Ground-state bootstrap of a chain of double wells

On the whole of ℝ³, with ħ = 1, H = ½(p_x² + p_y² + p_z²) + V and
  V = −0.5(x² + y² + z²) + (x⁴ + y⁴ + z⁴) + 0.5(y − z)² − xy.
Bound the ground energy E₀ on both sides.

Bounds, including derived ones, are rounded outwards (lower ones down, upper ones up). Widths, growth factors and percentages come from the printed numbers, and keep two significant digits.

Expanded, V = x⁴ + y⁴ + z⁴ − 0.5x² − xy − yz. The ground state is invariant under (x, y, z) → (−x, −y, −z). The partial derivatives of V are
  V_x = 4x³ − x − y
  V_y = 4y³ − x − z
  V_z = 4z³ − y
Stationarity, ⟨[H, O]⟩ = 0, gives
  O = xp_x: ⟨p_x²⟩ = 4⟨x⁴⟩ − ⟨x²⟩ − ⟨xy⟩
  O = yp_y: ⟨p_y²⟩ = 4⟨y⁴⟩ − ⟨xy⟩ − ⟨yz⟩
  O = zp_z: ⟨p_z²⟩ = 4⟨z⁴⟩ − ⟨yz⟩
  O = xp_y − yp_x: −4⟨x³y⟩ + 4⟨xy³⟩ − ⟨x²⟩ + ⟨xy⟩ − ⟨xz⟩ + ⟨y²⟩ = 0
  O = xp_z − zp_x: −4⟨x³z⟩ + 4⟨xz³⟩ − ⟨xy⟩ + ⟨xz⟩ + ⟨yz⟩ = 0
So E₀ = ⟨ε⟩, with ε = 3x⁴ + 3y⁴ + 3z⁴ − x² − 2xy − 2yz.

Every state has ⟨O†O⟩ ≥ 0, and the ground state also has ⟨O†[H, O]⟩ ≥ 0, as O cannot lower its energy. For O = ∂_x + W, with a polynomial W, these are ⟨P⟩ ≥ 0 and ⟨N⟩ ≥ 0, where
  P = xV_x + W² − W_x, N = ½V_xx − 2WV_x + 0.5|∇W|², and likewise in the other variables.

From below:
  O = ∂_x + 1.1x − 0.4y − 0.1z: P₁ = 4x⁴ + 0.21x² − 1.88xy − 0.22xz + 0.16y² + 0.08yz + 0.01z² − 1.1
  O = ∂_y − 0.4x + 1.3y − 0.4z: P₂ = 4y⁴ + 0.16x² − 2.04xy + 0.32xz + 1.69y² − 2.04yz + 0.16z² − 1.3
  O = ∂_z − 0.1x − 0.4y + 1.3z: P₃ = 4z⁴ + 0.01x² + 0.08xy − 0.26xz + 0.16y² − 2.04yz + 1.69z² − 1.3
  ε − 0.5P₁ − 0.5P₂ − 0.5P₃ = x⁴ + y⁴ + z⁴ − 1.19x² − 0.08xy + 0.08xz − 1.005y² − 0.93z² + 1.85
This equals 0.9 + vᵀGv, where the positive pivots of G's Gaussian elimination show that it is a sum of squares:
  v = (z², y², xz, xy, x², 1), G = [1, 0, 0, 0, −0.04, −0.465; 0, 1, 0, 0, −0.04, −0.5025; 0, 0, 0.08, 0, 0, 0.04; 0, 0, 0, 0.08, 0, −0.04; −0.04, −0.04, 0, 0, 1, −0.595; −0.465, −0.5025, 0.04, −0.04, −0.595, 0.95], pivots ≈ 1.0, 1.0, 0.080, 0.080, 1.0, 0.038
Hence E₀ ≥ 0.9.

From above:
  O = ∂_x + 2.8x − 0.1y: N₄ = −22.4x⁴ + 0.8x³y + 11.6x² + 5.4xy − 0.2y² + 3.425
  O = ∂_y − 0.1x + 2.8y − 0.1z: N₅ = 0.8xy³ − 22.4y⁴ + 0.8y³z − 0.2x² + 5.6xy − 0.4xz + 6y² + 5.6yz − 0.2z² + 3.93
  O = ∂_z − 0.1y + 2.7z: N₆ = 0.8yz³ − 21.6z⁴ − 0.2y² + 5.4yz + 6z² + 3.65
  −ε − 0.17N₄ − 0.17N₅ − 0.18N₆ = 0.808x⁴ − 0.136x³y − 0.136xy³ + 0.808y⁴ − 0.136y³z − 0.144yz³ + 0.888z⁴ − 0.938x² + 0.13xy + 0.068xz − 0.95y² + 0.076yz − 1.046z² − 1.90735
This equals −2.9 + vᵀGv:
  v = (z², yz, y², xz, xy, x², 1), G = [0.888, −0.072, −0.03, 0, 0.015, −0.03, −0.523; −0.072, 0.06, −0.068, −0.015, 0.024, 0.037, 0.038; −0.03, −0.068, 0.808, −0.024, −0.068, −0.03, −0.475; 0, −0.015, −0.024, 0.06, −0.037, 0, 0.034; 0.015, 0.024, −0.068, −0.037, 0.06, −0.068, 0.065; −0.03, 0.037, −0.03, 0, −0.068, 0.808, −0.469; −0.523, 0.038, −0.475, 0.034, 0.065, −0.469, 0.99265], pivots ≈ 0.89, 0.054, 0.72, 0.053, 0.027, 0.56, 0.047
Hence E₀ ≤ 2.9.

Give weight 1 to x, y and z and weight 2 to each momentum. Both conditions, for all O up to a total weight, and stationarity, for products of two such O, form a semidefinite program in the moments. Its least and greatest ⟨H⟩ bound E₀, and its duals are checked exactly. The width between the bounds is relative to the zero-point energy, E₀ − min V ≈ 2.34.

constraints | free moments | lower | upper | width | seconds
⟨V⟩ with position moments only | 21 | −0.5497 | none | — | 0.02
weight 2, without ⟨O†[H, O]⟩ ≥ 0 | 18 | 1.02 | none | — | 0.03
weight 2 (13 operators) | 18 | 1.02 | 2.77 | 0.75 | 0.05
weight 3 (32 operators) | 52 | 1.784 | 1.91 | 0.054 | 0.3
weight 4 (71 operators) | 109 | 1.794986 | 1.7977 | 0.0012 | 4
weight 5 (140 operators) | 225 | 1.79504944 | 1.7950564 | 3.0×10⁻⁶ | 37

Trial states give E₀ ≤ 1.851 (Hartree product) and E₀ ≤ 1.79504969 (24 oscillator states a variable). The bootstrap's upper bound passes the first at weight 4.

With constraints left out at weight 4, each bound's distance from the opposite end of the best interval, [1.79504944, 1.79504969], grows by the factor in brackets:

restriction | lower | upper
momenta appear in no product | 1.775 (×310) | 2.68 (×330)
no product of two momenta | 1.79451 (×8.5) | 1.7981 (×1.2)
⟨O†[H, O]⟩ ≥ 0 only to weight 3, stationarity kept | 1.784 (×170) | 1.91 (×43)
⟨O†O⟩ only to weight 3 | 1.7866 (×130) | 1.844 (×18)
no O of weight 4 acts on x | 1.7902 (×76) | 1.848 (×20)

The same constraints bound other means. The further columns are uncertified.

mean of | certified at weight 4 | a loose optimum at weight 2, without ⟨O†[H, O]⟩ ≥ 0 | Hartree product state
x² | [0.3390, 0.3416] | 0.5761 | 0.33
y² | [0.3076, 0.3091] | 0.51 | 0.29
z² | [0.2961, 0.2973] | 0.45 | 0.29
xy | [0.0630, 0.0649] | 0.23 | 0 within 10⁻⁴
yz | [0.0524, 0.0535] | 0.17 | 0 within 10⁻⁴
xz | [0.0156, 0.0170] | 0.10 | 0 within 10⁻⁴
x⁴ | [0.3004, 0.3018] | 0.3319 | 0.28
p_x² | [0.7995, 0.8014] | 0.53 | 0.80

The loose optimum has ⟨x⁴⟩/⟨x²⟩² = 1.00, as if |x| took a single value, while the true ratio is in [2.574, 2.627]. O = x + 0.83y + 0.5z − 0.09x³ − 0.04x²y has zero mean, ⟨O[H, O]⟩ ≤ 0.8744 and ⟨O²⟩ ≥ 0.7173, so E₁ − E₀ ≤ 1.220 (diagonalization gives 1.199). A Gaussian with variances 0.31, 0.28 and 0.28 gives E₀ ≤ 1.900, above the best upper bound by 4.5% of the zero-point energy.